Sturmian bounds for H₄³⁺ as a trapezoid

Nuclei 1,2 (charge 1) are at height z = 0, 1 from the z axis, at azimuths 0° and 180°; nuclei 3,4 (charge 1) are at height z = 2, 2 from the z axis, at azimuths 0° and 180°. They are held fixed. An electron in ℝ³, at distances r₁, …, r₄ from them, has H = −½Δ − 1/r₁ − 1/r₂ − 1/r₃ − 1/r₄ in atomic units. We enclose its ground energy E.

Bounds are rounded outwards (lower ones down, upper ones up), and the ratios Mv/v up for E's lower bound and down for its upper one. Gaps and percentages of −E come from the printed bounds.

The point group C₂v makes the sites within {1,2} and {3,4} equivalent. The table gives the distances Rᵢⱼ, the potential of the other charges Zⱼ, and ⟨H⟩ (rounded up) in each nucleus's own 1s orbital. Distances, overlaps and matrices are shown rounded, but used unrounded.
site | to 1 | to 2 | to 3 | to 4 | Σ Zⱼ/Rᵢⱼ | 1s energy
1 | 0 | 2 | 2.24 | 3.61 | 1.22 | −1.67
3 | 2.24 | 3.61 | 0 | 4 | 0.975 | −1.45
Site 1 gives E ≤ −1.67, and merging all 4 units of charge gives E ≥ −8.

In the inner product of −½Δ + k²/2, k/rᵢ = Σₙ Pᵢₙ/n, where Pᵢₙ projects on the n² Sturmians of shell n about site i (hydrogen orbitals, all with exponent k). So H ≥ −k²/2 exactly when K = Σ ZᵢPᵢₙ/n is at most k (Birman–Schwinger). Past shell N, replacing 1/n by 1/(N+1) raises K and gives a lower bound on E, while replacing it by 0 gives an upper bound. As Σₙ Pᵢₙ = 1, either leaves a finite matrix.

For N = 1, K ≤ 2 + ½Σ ZᵢPᵢ₁, and that sum's nonzero eigenvalues are those of Mᵢⱼ = S(Rᵢⱼ)Zⱼ, with the overlap S(R) = (1+kR)e^(−kR). For a positive v, the top one lies between the least and greatest (Mv)ᵢ/vᵢ (Collatz–Wielandt). At k = 2.55, S(2) = 0.037, S(2.24) = 0.022, S(3.61) = 0.0010 and the rest are under 0.0005. Here are M, with its columns summed over equivalent sites, and a v:
M | 1,2 | 3,4 | v | Mv/v
1 | 1.037 | 0.023 | 1 | 1.061
3 | 0.023 | 1.000 | 1 | 1.024
So K ≤ 2 + 1.061/2 ≤ 2.55, and E ≥ −3.25125.
For the upper bound, K ≥ Σ ZᵢPᵢ₁. At k = 1.35, S(2) = 0.249, S(2.24) = 0.196, S(3.61) = 0.045 and S(4) = 0.029. Here are M, with its columns summed over equivalent sites, and a v:
M | 1,2 | 3,4 | v | Mv/v
1 | 1.249 | 0.242 | 2 | 1.369
3 | 0.242 | 1.029 | 1 | 1.511
So K reaches 1.369 ≥ 1.35, and E ≤ −0.91125.

More shells, with k tuned, give these bounds in interval arithmetic. Only functions invariant under C₂v are needed, as the ground state is positive.
N | functions | tail 4/(N+1) | lower | upper | gap/(−E) | time
1 | 2 | 2 | −3.19 | −0.95 | 120% | 20 ms
2 | 8 | 4/3 | −2.21 | −1.31 | 48% | 20 ms
3 | 20 | 1 | −1.97 | −1.61 | 19% | 10 ms
4 | 40 | 4/5 | −1.91 | −1.77 | 7.5% | 20 ms
6 | 112 | 4/7 | −1.878 | −1.845 | 1.8% | 30 ms
8 | 240 | 4/9 | −1.871 | −1.856 | 0.80% | 80 ms
12 | 728 | 4/13 | −1.8672 | −1.8621 | 0.27% | 0.5 s
16 | 1632 | 4/17 | −1.8662 | −1.8639 | 0.12% | 4.1 s
17 | 1938 | 2/9 | −1.8661 | −1.8641 | 0.11% | 6.0 s
From N = 8 to 17 the gap falls like N^−2.7. The upper bound passes site 1's −1.67 by N = 4. An uncertified Ritz calculation in 208 Gaussians gives −1.8653.

A cut only misprices the weight beyond it. Here, uncertified, are the N = 17 trial state's weights ⟨Pᵢₙ⟩ in percent, the Gaussians' ⟨1/rᵢ⟩ = −∂E/∂Zᵢ, and the same derivative of the N = 2 lower bound.
site | n=1 | 2 | 3 | 4 | 5 | 6 | n>6 | ⟨1/rᵢ⟩ | at N=2
1 | 39.0 | 29.9 | 18.8 | 7.4 | 1.9 | 0.9 | 2.1 | 0.794 | 1.13
3 | 6.7 | 14.0 | 27.4 | 27.6 | 12.8 | 4.4 | 7.1 | 0.426 | 0.715
So ⟨−½Δ⟩ ≈ −1.865 + 2×0.794 + 2×0.426 ≈ 0.58. Cutting only some sites from 12 shells to 2 drops the lower bound from −1.868 to −2.093 for {3,4} (12% of −E) and −1.927 for {1,2} (3.2%).

Changing the charge of {3,4}, at N = 12:
charge | E
0.25 | [−1.2841, −1.2812]
0.5 | [−1.4699, −1.4661]
0.75 | [−1.6626, −1.6583]
1 | [−1.8672, −1.8621]
1.25 | [−2.0968, −2.0891]
1.5 | [−2.388, −2.368]
E is concave in it, with slope −2⟨1/r₃⟩. So the chords from 1 to 0.75 and 1.25 prove 0.39 ≤ ⟨1/r₃⟩ ≤ 0.470.